Nucleation of superconductivity in a film in a stepped magnetic field

The linearized Ginzburg–Landau operator H = −∂²/∂x² + (−i∂/∂y − A(x))² acts in the continuum strip, with ∂ψ/∂x = 0 at x = 0 and ∂ψ/∂x = 0 at x = 2.5. The field B = A′ is 2 for 0 < x < 0.5 and 1 for 0.5 < x < 2.5, and A(0) = 0. Enclose E, the bottom of the spectrum.

Bounds are rounded outwards (lower ones down, upper ones up), and the least values of G and the parabolas' minima are rounded down. Gaps come from the printed numbers.

Here A = 2x and x + 0.5 in turn. For ψ = e^(iky)f(x), the potential for f is (A − k)², with lowest level E(k).

From above, take f = 6 + 5x − x² on 0 < x < 2.5.
x | ∫f² | ∫f′² | ∫Af² | ∫A²f²
0 to 0.5 | 3107/120 | 61/6 | 2743/192 | 33517/3360
0.5 to 2.5 | 28943/120 | 32/3 | 30647/60 | 970727/840
The best k is ⟨A⟩ ≈ 1.96594, with energy 0.0780 + 4.3642 − 3.8649, so E ≤ 0.578.

At k = 2.1, for any continuous F, expanding ∫(f′ + Ff)² ≥ 0 bounds E(k) by the least of G = F′ − F² + (A − 2.1)².
x | F | G | least
0 to 0.25 | −1.92x | 2.49 − 8.4x + 0.3136x² | 0.409
0.25 to 0.5 | −0.37 − 0.44x | 3.8331 − 8.7256x + 3.8064x² | 0.421
0.5 to 0.75 | −0.61 + 0.04x | 2.2279 − 3.1512x + 0.9984x² | 0.426
0.75 to 1 | −0.82 + 0.32x | 2.2076 − 2.6752x + 0.8976x² | 0.430
1 to 1.25 | −0.94 + 0.44x | 2.1164 − 2.3728x + 0.8064x² | 0.410
1.25 to 1.5 | −0.99 + 0.48x | 2.0599 − 2.2496x + 0.7696x² | 0.415
1.5 to 1.75 | −0.99 + 0.48x | 2.0599 − 2.2496x + 0.7696x² | 0.417
1.75 to 2 | −0.85 + 0.4x | 2.2375 − 2.52x + 0.84x² | 0.400
2 to 2.25 | −0.53 + 0.24x | 2.5191 − 2.9456x + 0.9424x² | 0.397
2.25 to 2.5 | 0.1 − 0.04x | 2.51 − 3.192x + 0.9984x² | 0.382
The boundary terms have the right sign, as F(0) = 0 ≥ 0 and F(2.5) = 0 ≤ 0, so E(2.1) ≥ 0.382, against an uncertified estimate of 0.546.

A ranges from 0 to 3, and beyond those k the potential only rises. In between, E(k) − k² is a minimum of functions linear in k, so it's concave and lies above its chords. Fine step potentials bound E(k) at each node:
k | E(k) ≥ | parabola below E back to the last node (rounded) | its minimum
0 | 1.621 | – | –
1.1 | 0.671 | k² − 1.9636k + 1.6210 | 0.657 at 0.98
1.6 | 0.595 | k² − 2.8520k + 2.5982 | 0.564 at 1.43
1.9 | 0.558 | k² − 3.6233k + 3.8323 | 0.550 at 1.81
2.07 | 0.546 | k² − 4.0406k + 4.6251 | 0.543 at 2.02
2.2 | 0.549 | k² − 4.2469k + 5.0522 | 0.543 at 2.12
2.4 | 0.582 | k² − 4.4350k + 5.4660 | 0.548 at 2.22
3 | 0.994 | k² − 4.7133k + 6.1340 | 0.582 at 2.4
The weakest stretch, 2.07 to 2.2, gives E ≥ 0.543.

Finite elements at k = 2.111 give E ≤ 0.54644. Adding nodes where the bound is weakest, with each E(k) bounded to five places:
nodes | weakest k | lower | gap/max abs(B) | seconds
2 | 1.60 | −1.0 | 0.77 | 0.04
4 | 1.12 | 0.36 | 0.093 | 0.08
7 | 2.32 | 0.534 | 0.0062 | 0.1
11 | 2.11 | 0.54621 | 1.2e-4 | 0.2
13 | 2.11 | 0.54632 | 6.0e-5 | 0.3
With 13 nodes, the parabolas stay above the unrounded upper bound outside [2.07, 2.13], so any minimizing k lies there.

At k = 2.111, ⟨x⟩ ≈ 1.62, ⟨(A − k)²⟩ ≈ 0.391 and E″ ≈ 0.70, and the regions hold 0.0521 and 0.9479 of the state (uncertified). The commutator bound H ≥ B ≥ 1 is false here, as it omits a boundary term.